The ground-state spin of Cr₁₀ as a supertetrahedron

All 10 sites are Cr³⁺ (s = 3/2). H = Σ J Sᵢ·Sⱼ over 24 bonds (model values, cm⁻¹):
J = 10 on 5–6, 5–7, 5–8, 5–9, 6–7, 6–8, 6–10, 7–9, 7–10, 8–9, 8–10, 9–10
J = 6 on 1–5, 1–6, 1–7, 2–5, 2–8, 2–9, 3–6, 3–8, 3–10, 4–7, 4–9, 4–10
Without diagonalizing, which total spin from 0 to 15 has the least energy E(S)? M is the total Sᶻ.

Bounds are rounded outwards (lower ones down, upper ones up). Differences and the percentage come from the printed bounds.

Lieb–Mattis fails on the loop 1–5–6–1, with its 3 antiferromagnetic bonds. A best collinear state turns 3, 4, 5, 7, 8 down and frustrates 1–6, 2–9, 3–8, 4–7, 5–7, 5–8, 6–10, 9–10, for an energy −432 + 2×144 = −144 and |M| = 0. Others tie with it at |M| = 3.

S(A) sums the spins on the sites A, and a ⊗ b → c gives the sizes of two spins and of their sum. In a coupled state Sᵢ acts as gᵢS(A) (projection theorem), with g = 1 at first. Joining A to B adds the energy K times the product S(A)·S(B), where K = Σ J gᵢgⱼ over the bonds between them:
  Align S(1,4) to 3: g = 1/2.
  Align S(2,3) to 3: g = 1/2.
  Align S(6,9) to 3: g = 1/2.
  S(6,9) with S₁₀, 3 ⊗ 3/2 → 3/2: product (3.75 − 12 − 3.75)/2 = −6, K = 2×10×(1/2) = 10, energy −60; g scales by (12 − 6)/3.75 = 8/5 and −3/5.
  S(1,4) with S₇, 3 ⊗ 3/2 → 3/2: product (3.75 − 12 − 3.75)/2 = −6, K = 2×6×(1/2) = 6, energy −36; g scales by (12 − 6)/3.75 = 8/5 and −3/5.
  S₅ with S(6,9,10), 3/2 ⊗ 3/2 → 0: product (0 − 3.75 − 3.75)/2 = −3.75, K = 2×10×(4/5) = 16, energy −60.
  S(1,4,7) with S(2,3), 3/2 ⊗ 3 → 3/2: product (3.75 − 3.75 − 12)/2 = −6, K = 0, energy 0; g scales by (3.75 − 6)/3.75 = −3/5 and 8/5.
  S(1,2,3,4,7) with S₈, 3/2 ⊗ 3/2 → 0: product (0 − 3.75 − 3.75)/2 = −3.75, K = 2×6×(4/5) = 9.6, energy −36.
So min E ≤ −2×60 − 2×36 = −192, with S = 0. A matrix-product state certifies E(0) ≤ −200.67. Any sector with a lower bound above that is out.

Split H − 24M into solvable pieces, whose minima add up to a lower bound. M′ is a piece's own M:
  2 S(5,6,8)² is least at spin 1/2: 2×0.75 = 1.5; likewise S(5,7,9)², S(6,7,10)² and S(8,9,10)²
  3 S(1,5,6,7)² − 12M′ is least at spin 1: 3×2 − 12×1 = −6; likewise S(2,5,8,9)², S(3,6,8,10)² and S(4,7,9,10)²
Bonds in several pieces get their full J: 6 + 4 = 10 on 5–6 (and bonds equivalent by symmetry). The pieces' fields total 12 on 1, 2, 3, 4; 2×12 = 24 on 5…10. The field missing on single spins costs at most 4×12×(3/2) = 72. Subtract the squares' s(s+1) terms, 270. The sum is 4×1.5 − 4×6 − 72 − 270 = −360, so at M = S, E(S) ≥ −360 + 24S. That reaches −200.67 at S ≈ 6.64, and excludes S ≥ 7.

A moment bound minimizes ⟨H⟩ requiring only ⟨O†O⟩ ≥ 0 for spin polynomials O of a given degree (at degree 3, scalars and vectors on connected sites), and that S² acts as S(S+1) in the moments used. Optimality adds two facts about a sector's lowest state: ⟨[H, Sᵢ·Sⱼ×Sₖ]⟩ = 0, and ⟨[O, [H, O]]⟩ ≥ 0 for O = Σ c Sᵢ·Sⱼ. Certified bounds on E(S) (costs are for S = 0), with a dash where one wasn't run:
S | multiplets | degree 1 (5 moments, <0.1 s) ≥ | degree 2 (69, <0.1 s) ≥ | + optimality (69, 0.1 s) ≥ | + degree 3 (543, 1 s) ≥ | trial ≤
0 | 4269 | −252.01 | −207.41 | −206.51 | −202.79 | −200.67
1 | 11,925 | −252.01 | −207.44 | −207.08 | −203.43 | −200.25
2 | 17,225 | −252.01 | −207.43 | −207.31 | −203.73 | −199.92
3 | 19,425 | −252.01 | −206.96 | −206.84 | −203.46 | −199.77
4 | 18,657 | −252.01 | −205.62 | −205.15 | −202.37 | −200.35
5 | 15,753 | −251.99 | −199.78 | – | – | –
6 | 11,845 | −246.40 | −184.83 | – | – | –
The spins not listed are already excluded.

Degree 1 removes none; degree 2 removes S = 5 and 6; optimality removes none; degree 3 removes none. E(0) is enclosed to 2.12 cm⁻¹ (1.1% of 200.67). The bounds don't decide among S = 0 to 4. The trial energy for S = 4 is 0.32 cm⁻¹ above that for 0, and E(4) is enclosed to 2.02.

Uncertified, symmetrized ⟨Sᵢ·Sⱼ⟩ at S = 0 in the last relaxation (trial state in brackets), for one bond of each symmetry class: −0.76 (−0.74) on 1–5, −1.23 (−1.23) on 5–6.